The lowest ³P° level of C⁴⁺, with all forces screened at κ = 0.8

Two electrons move in continuous space around a fixed nucleus of charge 6. In atomic units,
H = p₁²/2 + p₂²/2 − 6exp(−0.8r₁)/r₁ − 6exp(−0.8r₂)/r₂ + exp(−0.8r₁₂)/r₁₂.
The ³P° sector has L = 1, odd parity and antisymmetry in the positions of 1 and 2. Its continuum starts at E∞, the screened 1s energy of C⁵⁺. Enclose its lowest level E₁, relative to the binding energy B₁ = E∞ − E₁, taking the bound on E₂ from a homotopy.

Bounds and the final range are rounded outwards (lower ends down, upper ends up). Gaps and shortfalls come from the printed numbers, unless stated otherwise.

The start. Dropping exp(−0.8r₁₂)/r₁₂ leaves H(0), two electrons in −6exp(−0.8r)/r. Counting nodes in interval arithmetic gives −13.64362070 ≤ E∞ ≤ −13.64362069. Every other orbital lies above −1.3, and twice that exceeds E∞, so below E∞ one electron stays in 1s. Screening raises a level by between 0 and 4.8:
orbital | Coulomb | screened ≥ | Coulomb + 4.8
2p | −4.5000 | −1.0314 | 0.3000
There is no 3p level below −0.02.
Adding E∞, the lowest ³P° levels of H(0) are at least −14.6751 (1s2p) and −13.6637 (all the rest).

The homotopy. H(t) = H(0) + t exp(−0.8r₁₂)/r₁₂ increases with t, so E₂ ≥ −13.6637, which is H(0)'s bound, holds at t = 1 too, with no intermediate step.

Temple and Lehmann. Take the bound on E₂ as ρ = −13.6637. No level lies between E₁ and ρ, so (H − E₁)(H + 13.6637) ≥ 0. Any ψ with ⟨H⟩ < −13.6637 and variance σ² then gives E₁ ≥ ⟨H⟩ − σ²/(−13.6637 − ⟨H⟩). Temple's bound uses the lowest Rayleigh–Ritz function, and Lehmann's the function that maximizes the right-hand side, among
ψ = [w₂P(Ω) + w₁P(Ω − 2)] exp(−6r₁ − 2.5r₂) + w₂P(Ω − 2) exp(−9r₁ − 9r₂) − (1 ↔ 2),
where wⱼ = xⱼ + iyⱼ, and each P(n) is any polynomial of degree n in r₁, r₂, r₁₂ (absent for n < 0). The table gives the Ritz upper bound, that function's variance, the two lower bounds, and the gap from Lehmann to Ritz.
Ω | terms | Ritz | σ² | Temple | Lehmann | gap/B₁ | seconds
0 | 1 | −14.04 | 0.378 | −15.05 | −15.05 | 2.1 | 0.03
1 | 4 | −14.088 | 0.330 | −14.87 | −14.56 | 0.99 | 0.05
2 | 12 | −14.116 | 0.0286 | −14.180 | −14.147 | 0.065 | 0.2
3 | 28 | −14.1183 | 0.0119 | −14.145 | −14.1244 | 0.013 | 0.4
4 | 55 | −14.11879 | 0.00170 | −14.1226 | −14.11964 | 0.0018 | 0.7
5 | 96 | −14.11884 | 2.91e-4 | −14.11948 | −14.11896 | 2.5e-4 | 1
6 | 154 | −14.1188464 | 4.36e-5 | −14.118943 | −14.118861 | 3.1e-5 | 4
Interval arithmetic certifies −14.118861 ≤ E₁ ≤ −14.1188464, and the upper bound gives the scale B₁ ≈ 0.4752.

A certificate of 8 terms:
ψ = (1 − 0.37r₂ + 0.2r₁₂ + 0.36r₂² + 0.18r₁² + 0.003r₁r₁₂ − 0.11r₁₂² + 0.021r₁₂³) w₂ exp(−6r₁ − 2.5r₂) − (1 ↔ 2)
has ⟨H⟩ ≈ −14.1166 and σ² ≈ 0.0130. Subtracting 0.0130/0.4529 gives E₁ ≥ −14.146, which is 0.057 B₁ short of the upper bound. Refitting without each term in turn, with unrounded coefficients, multiplies the shortfall by 150, 6.6, 4.8, 12, 4.3, 1.0, 2.3, 1.5.

What mattered for E₁. With the space at Ω = 5 restricted in one way at a time, the unrounded bounds lie this far from the unrounded Ritz value at Ω = 6, in units of B₁:
restriction | terms | Ritz above | Lehmann below
full space | 96 | 1.3e-5 | 2.3e-4
without exp(−9r₁ − 9r₂) | 76 | 3.7e-5 | 0.0012
no r₁₂ in P | 41 | 0.0023 | 0.20
even powers of r₁₂ in P | 60 | 2.9e-4 | 0.072
P linear in r₁₂ | 68 | 5.7e-5 | 0.0086
P quadratic in r₁₂ | 84 | 1.4e-5 | 6.4e-4
only the factor w₂ | 76 | 1.7e-5 | 4.2e-4

What follows. One unit of energy is about 27.211 eV, and the approximate values come from the lower ends. The last 2 columns show how far each lower bound falls short of the best upper one, divided by that level's scale.
k | Bₖ | ≈ Bₖ in eV | H(0) | Lehmann
1 | 0.4752257 to 0.4752404 | 12.9 | 1.2 | 3.1e-5
Any second ³P° level is bound by at most 0.021.